Exactly solvable pieces for the spin-1 Heisenberg model on the triangle-decorated hyperoctagon lattice, J = (1, 1/4)

Spins 1 sit on the infinite hyperoctagon lattice with an extra site joined to both ends of every bond. Its 3D cell has ten sites (A1 to A4, B1 to B6), and A3(0,1,0) is A3 shifted by (0,1,0) cells. Each cell's 18 bonds form two symmetry classes:
class 1, J₁ = 1: A1–A2, A1–A3(0,1,0), A1–A4(0,0,−1), A2–A3, A2–A4, A3–A4(1,0,0) (original bonds, making a connected net)
class 2, J₂ = 1/4: A1–B1, A1–B2(0,1,0), A1–B4(0,0,−1), A2–B1, A2–B3, A2–B6, A3–B2, A3–B3, A3–B5, A4–B4, A4–B5(−1,0,0), A4–B6 (making a connected net)
H = Σ J Sᵢ·Sⱼ counts each bond once, with ħ = 1. Bound the ground-state energy per site, e.

Decimal bounds are rounded outwards (lower ones down, upper ones up). Gaps and percentages come from the printed numbers.

Let cₖ be the mean of ⟨S·S⟩ over class k. The classes have 3/5 and 6/5 bonds per site, so e = (3/5)c₁ + (3/10)c₂. An operator inequality on a small piece, averaged over its symmetry copies, constrains c₁ and c₂ in any state. Minimizing e under such constraints gives a lower bound. A piece's sites are numbered as listed, and a sum of spins shares its letter with its quantum number.

Single bonds allow −2 ≤ c₁, c₂ ≤ 1, so e ≥ −9/5, with the optimum c = (−2, −2).

Stars.
(a) On the four-arm star {A1, A2, B1, A3(0,1,0), A4(0,0,−1)}, K = S₂+S₃+S₄+S₅ and T = S₁+K give S₁·K = (1/2)T(T+1) − (1/2)K(K+1) − 1, with minimum −5 at (K, T) = (4, 3) (next −4 at (3, 2), then −3 at (2, 1)). Its bonds 1–2, 1–4, 1–5 (class 1) and 1–3 (class 2) give 3c₁ + c₂ ≥ −5, which the last optimum's −8 violates.
(b) On the six-arm star {A1, A2, B1, A3(0,1,0), A4(0,0,−1), B2(0,1,0), B4(0,0,−1)}, K = S₂+…+S₇ and T = S₁+K give S₁·K = (1/2)T(T+1) − (1/2)K(K+1) − 1, with minimum −7 at (K, T) = (6, 5) (next −6 at (5, 4), then −5 at (4, 3)). Its bonds 1–2, 1–4, 1–5 (class 1) and 1–3, 1–6, 1–7 (class 2) give 3c₁ + 3c₂ ≥ −7, which the last optimum's −12 violates.
By (a) and (b), e = (3/20)(3c₁ + c₂) + (1/20)(3c₁ + 3c₂) ≥ −3/4 − 7/20 = −11/10, now at c = (−4/3, −1).

Simplices.
(c) On the triangle {A1, A2, B1}, T = S₁+S₂+S₃ gives S₁·S₂ + S₁·S₃ + S₂·S₃ = (1/2)T(T+1) − 3, with minimum −3 at T = 0 (next −2 at 1, then 0 at 2). Its bonds 1–2 (class 1) and 1–3, 2–3 (class 2) give c₁ + 2c₂ ≥ −3, which the last optimum's −10/3 violates.
The new optimum also rests on a piece of an earlier kind.
(d) On the three-arm star {A1, A2, A3(0,1,0), A4(0,0,−1)}, K = S₂+S₃+S₄ and T = S₁+K give S₁·K = (1/2)T(T+1) − (1/2)K(K+1) − 1, with minimum −4 at (K, T) = (3, 2) (next −3 at (2, 1), then −2 at (1, 0)). Its three bonds of class 1 give 3c₁ ≥ −4, which the last optimum's −4 just meets.
By (d) and (c), e = (3/20)(3c₁) + (3/20)(c₁ + 2c₂) ≥ −3/5 − 9/20 = −21/20, now at c = (−4/3, −5/6).

Pieces with weighted inner bonds.
(e) On the 5-site piece {A1, A3(0,1,0), A4(0,0,−1), A2, B1}, K = S₄+S₅, L = S₂+S₃+K and T = S₁+L give 2S₁·L + S₄·S₅ = T(T+1) − L(L+1) + (1/2)K(K+1) − 4, with minimum −9 at (K, L, T) = (1, 3, 2) and (2, 4, 3) (next −8 at (0, 2, 1)). Its bonds 1–2, 1–3, 1–4 (class 1) and 1–5, 4–5 (class 2), counted with their weights, give 6c₁ + 3c₂ ≥ −9, which the last optimum's −21/2 violates.
By (e), e = (1/10)(6c₁ + 3c₂) ≥ −9/10, now at c = (−4/3, −1/3).

Trial states give upper bounds.
Point the spins in a plane, with A1 at 0°, A2 at 165°, A3 at 0°, A4 at 0°, B1 at 270°, B2 at 105°, B3 at 270°, B4 at 105°, B5 at 270°, B6 at 270°, and turn them by 165°, 165° and 195° per cell along the three axes. Then c₁ = cos 165° and c₂ = (1/2)cos 90° + (1/2)cos 105°, so e ≤ −0.6183.
Put A2 down and A1, A3, A4, B1, B2, B3, B4, B5 and B6 up, reversing with each step along the first, second or third axis. Then 6 of 6 and 6 of 12 bonds are antiparallel, so c = (−1, 0) and e ≤ −3/5 = −0.6.
On each antiparallel bond of class 1, with i up and j down, now apply exp(−2iθ SˣᵢSʸⱼ), and write s = sin θ, u = cos θ. These gates commute, and a partner of spin S shortens a site's mean spin by u^(2S). Summing 2S over a site's partners gives m = 6 (A1, A2, A3, A4) and 0 (B1, B2, B3, B4, B5, B6). With g = uᵐ⁻¹, a gated bond's ⟨S·S⟩ is multiplied by gᵢgⱼ + s(gᵢ + gⱼ), and any other's by u^(2S) for each partner that its ends don't share:
  c₁ = −u¹⁰ − 2su⁵
  c₂ = 0
At s = 0.18, c ≈ (−1.1797, 0) and e ≤ −0.7078.

Each row keeps the pieces above it, except in the last column. Gaps run from the exact fractions above to the −0.7078 of the gated state, relative to its magnitude.
pieces added | inequalities kept for these pieces (the strongest for each left side) | e ≥ | gap | e ≥ from these and single bonds
single bonds | 4 | −1.8000 | 154% | −1.8000
stars | 7 | −1.1000 | 55% | −1.1000
simplices | 1 | −1.0500 | 48% | −1.3500
pieces with weighted inner bonds | 22 | −0.9000 | 27% | −0.9000
The last column also rests on:
  for simplices, e = (9/20)c₁ + (3/20)(c₁ + 2c₂) ≥ −9/10 − 9/20 = −27/20
Of the inequalities kept in all rows together, 25 aren't printed above, as no bound in the table needs them.

So −0.9000 ≤ e ≤ −0.7078. With e ≤ −0.7078, the inequalities above force −1.334 ≤ c₁ ≤ −0.572; −1.214 ≤ c₂ ≤ 0.308.

Varying J₂ alone also uses:
  c₁ + 4c₂ ≥ −5, from weights 2 (1–2, 1–3) and 1 (2–3) on the triangle {B1, A1, A2}
  3c₁ + 6c₂ ≥ −7, from weights 1 (1–2, 1–3, 1–4, 1–5, 1–6, 1–7, 2–3, 4–5, 6–7) on the three-triangle windmill {A1, A2, B1, A3(0,1,0), B2(0,1,0), A4(0,0,−1), B4(0,0,−1)}
  6c₁ + 9c₂ ≥ −11, from weights 2 (1–2, 1–3, 1–4, 1–5, 1–6, 1–7) and 1 (2–3, 4–5, 6–7) on the three-triangle windmill {A1, A2, B1, A3(0,1,0), B2(0,1,0), A4(0,0,−1), B4(0,0,−1)}
The bound is then a broken line:
J₂ | optimal c | e ≥
0 to 3/4 | (−4/3, −1/3) | −4/5 − (2/5)J₂
3/4 to 1 | (−1/3, −1) | −1/5 − (6/5)J₂
1 to 2 | (1/3, −4/3) | 1/5 − (8/5)J₂